Order of two Bloch levels at K in a hexagonal lattice with space group P6₃mc

A particle in the infinite continuum has H = −∇² + V, with

V = −0.4 C₁ − 0.3 C₂
C₁ = [sin x − sin y − sin(x − y)] sin z
C₂ = sin 2z

The coordinates are the phases bᵢ·r of the cell's reciprocal basis, so ∇² = ∂x² + ∂x∂y + ∂y² + 0.5∂z², with energies in units of ħ²b₁²/2m. Reciprocal vectors G = (h, j, l) have integer entries, and |G|² = h² + hj + j² + 0.5l².

At Bloch vectors ±k, with k = (1/3, 1/3, 0), sector A is even under (x, y, z) → (−x, −y, z + π), and odd under (−x, −x + y, z + π). Sector B is even under (−x, −x + y, z + π), and odd under (−x + y, y, z). Bound their lowest levels, E_A and E_B, and Δ = E_B − E_A.

Bounds are rounded outwards (lower ones down, upper ones up). Percentages and bounds on Δ come from the printed numbers.

Term by term V ≥ −(0.4×3 + 0.3×1) = −1.5, and subdividing the cell proves V ≥ v = −1.18.

Sector A has symmetrized waves of kinetic energy 1/3, 5/6, 5/6, …, of which 15 are needed.

function | kinetic energy t | mean square
f₁ = cos(2x/3 − y/3) − cos(x/3 + y/3) | 1/3 | 1
f₂ = sin(2x/3 − y/3) sin z − sin(x/3 + y/3) sin z | 5/6 | 1/2
f₃ = sin(x/3 − 2y/3) sin z | 5/6 | 1/4
f₄ = sin(x/3 − 2y/3) cos z | 5/6 | 1/4
f₅ = cos(4x/3 − 2y/3) − cos(2x/3 + 2y/3) | 4/3 | 1
f₆ = sin(4x/3 − 2y/3) sin z − sin(2x/3 + 2y/3) sin z | 11/6 | 1/2
f₇ = sin(2x/3 − 4y/3) sin z | 11/6 | 1/4
f₈ = cos(4x/3 − 5y/3) − cos(x/3 − 5y/3) | 7/3 | 1
f₉ = cos(2x/3 − y/3) cos 2z − cos(x/3 + y/3) cos 2z | 7/3 | 1/2
f₁₀ = cos(2x/3 − y/3) sin 2z − cos(x/3 + y/3) sin 2z | 7/3 | 1/2
f₁₁ = sin(5x/3 − y/3) sin z − sin(4x/3 + y/3) sin z | 17/6 | 1/2
f₁₂ = sin(5x/3 − 4y/3) sin z − sin(x/3 + 4y/3) sin z | 17/6 | 1/2
f₁₃ = cos(4x/3 − 2y/3) cos 2z − cos(2x/3 + 2y/3) cos 2z | 10/3 | 1/2
f₁₄ = cos(4x/3 − 5y/3) cos 2z − cos(x/3 − 5y/3) cos 2z | 13/3 | 1/2
f₁₅ = sin(x/3 − 2y/3) cos 3z | 29/6 | 1/4

C₁f₁ = −(1/2) f₂ − f₃ + (1/2) f₆ + f₇ + (1/2) f₁₁ − (1/2) f₁₂
C₂f₁ = f₁₀
Vf₁ = 0.2 f₂ + 0.4 f₃ − 0.2 f₆ − 0.4 f₇ − 0.3 f₁₀ − 0.2 f₁₁ + 0.2 f₁₂
C₁f₃ = −(1/4) f₁ − (1/4) f₅ + (1/4) f₈ + (1/4) f₉ + (1/4) f₁₃ − (1/4) f₁₄
C₂f₃ = (1/2) f₄ − (1/2) f₁₅
Vf₃ = 0.1 f₁ − 0.15 f₄ + 0.1 f₅ − 0.1 f₈ − 0.1 f₉ − 0.1 f₁₃ + 0.1 f₁₄ + 0.15 f₁₅

So f₁ has energy θ = 1/3, and squared couplings (after normalization) w₂ = 0.2²/2 = 0.02, w₃ = 0.4²/4 = 0.04, w₆ = 0.2²/2 = 0.02, w₇ = 0.4²/4 = 0.04, w₁₀ = 0.3²/2 = 0.045, w₁₁ = 0.2²/2 = 0.02 and w₁₂ = 0.2²/2 = 0.02. Orthogonal to f₁ and f₃, H ≥ t + v ≥ 5/6 − 1.18 = −26/75. So E = −0.385 is a lower bound if the Schur complement of H − E on f₁ and f₃ is nonnegative. Each other function lowers that by at most the product of its couplings over t + v − E, which leaves [[a, b], [b, c]], with
a = 431/600 − 0.02/(23/600) − 0.06/(623/600) − 0.045/(923/600) − 0.04/(1223/600) ≥ 0.0899
c = 731/2400 − 0.005625/(23/600) − 0.01/(323/600) − 0.015/(923/600) − 0.005/(1523/600) − 0.005/(2123/600) − 0.005625/(2423/600) ≥ 0.1247
b = 0.1
As a > 0 and ac ≥ b², E_A ≥ −0.385. From above, f₁ + u f₃ has energy (1/3 + 0.2 u + (5/24) u²)/(1 + 0.25 u²), and u = −0.7 gives E_A ≤ 0.264.

Sector B starts at t = 1/3, 4/3, 7/3, …, of which six are needed.

function | t | mean square
g₁ = sin(2x/3 − y/3) − sin(x/3 − 2y/3) − sin(x/3 + y/3) | 1/3 | 3/2
g₂ = [sin(2x/3 − y/3) − sin(x/3 − 2y/3) − sin(x/3 + y/3)] sin 2z | 7/3 | 3/4
g₃ = [cos(5x/3 − 4y/3) − cos(5x/3 − y/3) − cos(4x/3 − 5y/3) + cos(4x/3 + y/3) + cos(x/3 − 5y/3) − cos(x/3 + 4y/3)] cos z | 17/6 | 3/2
g₄ = [cos(5x/3 − 4y/3) − cos(5x/3 − y/3) − cos(4x/3 − 5y/3) + cos(4x/3 + y/3) + cos(x/3 − 5y/3) − cos(x/3 + 4y/3)] sin z | 17/6 | 3/2
g₅ = [cos(5x/3 − 4y/3) − cos(5x/3 − y/3) − cos(4x/3 − 5y/3) + cos(4x/3 + y/3) + cos(x/3 − 5y/3) − cos(x/3 + 4y/3)] cos 3z | 41/6 | 3/2
g₆ = [sin(2x/3 − y/3) − sin(x/3 − 2y/3) − sin(x/3 + y/3)] cos 4z | 25/3 | 3/4

C₁g₁ = (1/2) g₄
C₂g₁ = g₂
Vg₁ = −0.3 g₂ − 0.2 g₄
C₁g₂ = (1/4) g₃ − (1/4) g₅
C₂g₂ = (1/2) g₁ − (1/2) g₆
Vg₂ = −0.15 g₁ − 0.1 g₃ + 0.1 g₅ + 0.15 g₆

Here θ = 1/3, and w₂ = 0.3²/2 = 0.045 and w₄ = 0.2² = 0.04. Keeping g₁ and g₂, with E = 0.153 below 4/3 − 1.18:
a = 541/3000 − 0.04/(4501/3000) ≥ 0.1536
c = 6541/6000 − 0.01/(4501/3000) − 0.01/(16501/3000) − 0.01125/(21001/3000) ≥ 1.08
b = −0.15
As a > 0 and ac ≥ b², E_B ≥ 0.153. From above, g₁ + u g₂ has energy (1/3 − 0.3 u + (7/6) u²)/(1 + 0.5 u²), and u = 0.15 gives E_B ≤ 0.312.

So far −0.111 ≤ Δ ≤ 0.697, which leaves the order open. Now let P project on a sector's n functions of least kinetic energy, listed above or not. Ritz's upper bound ignores the rest. Schur's lower bound keeps the couplings to them, but lowers V to −1.18 among them. Aronszajn's lowers W = V + 1.18 ≥ 0 to WP(PWP)⁻¹PW, and also bounds the second level, which Temple's inequality needs.

sector | n | Ritz (upper) | Schur | Aronszajn | Temple | (upper − best lower)/splitting | time
A | 1 | 0.34 | −0.44 | −0.39 | no bound | 470% | 4 ms
A | 5 | 0.23 | −0.01 | 0.03 | no bound | 129% | 4 ms
A | 15 | 0.161 | 0.127 | 0.129 | 0.038 | 21% | 5 ms
A | 42 | 0.14000 | 0.13914 | 0.13917 | 0.13181 | 0.53% | 9 ms
A | 93 | 0.139306 | 0.139290 | 0.139290 | 0.139054 | 0.010% | 21 ms
A | 211 | 0.13929206 | 0.13929203 | 0.13929203 | 0.13929139 | 1.9×10⁻⁵% | 76 ms
B | 1 | 0.34 | 0.15 | 0.15 | no bound | 122% | 4 ms
B | 5 | 0.312 | 0.280 | 0.282 | 0.266 | 19% | 4 ms
B | 12 | 0.29475 | 0.29442 | 0.29443 | 0.29304 | 0.21% | 5 ms
B | 29 | 0.29448258 | 0.29448173 | 0.29448174 | 0.29447437 | 0.00054% | 6 ms

Hence 0.15518968 ≤ Δ ≤ 0.15519055, and A is lower. Among all the levels at this k (uncertified), E_A is shared by bands 1 and 2 and E_B is band 3.

First-order perturbation theory gives Δ = 0, missing the splitting. Second order gives 1/3 − 0.06/0.5 − 0.06/1.5 − 0.045/2 − 0.04/2.5 ≈ 0.134833 for A, which is provably too low, by about 2.9% of |Δ|. For B it gives 1/3 − 0.045/2 − 0.04/2.5 ≈ 0.294833, which is provably too high, by about 0.23% of |Δ|.

Against E_A ≈ 0.1393, at n = 15 the Ritz value, 0.1601, is 0.0208 too high and the Schur bound, 0.1270, is 0.0123 too low. The omitted part of the state has mean kinetic energy 3.1 and mean potential −0.2 (uncertified), where the bound assumes −1.18. Giving every omitted function the least of their kinetic energies, 17/6, makes the Schur bound 0.1200, which multiplies its error by 1.6. Using the floor −1.5 instead makes the Schur bound 0.1193, which multiplies its error by 1.6.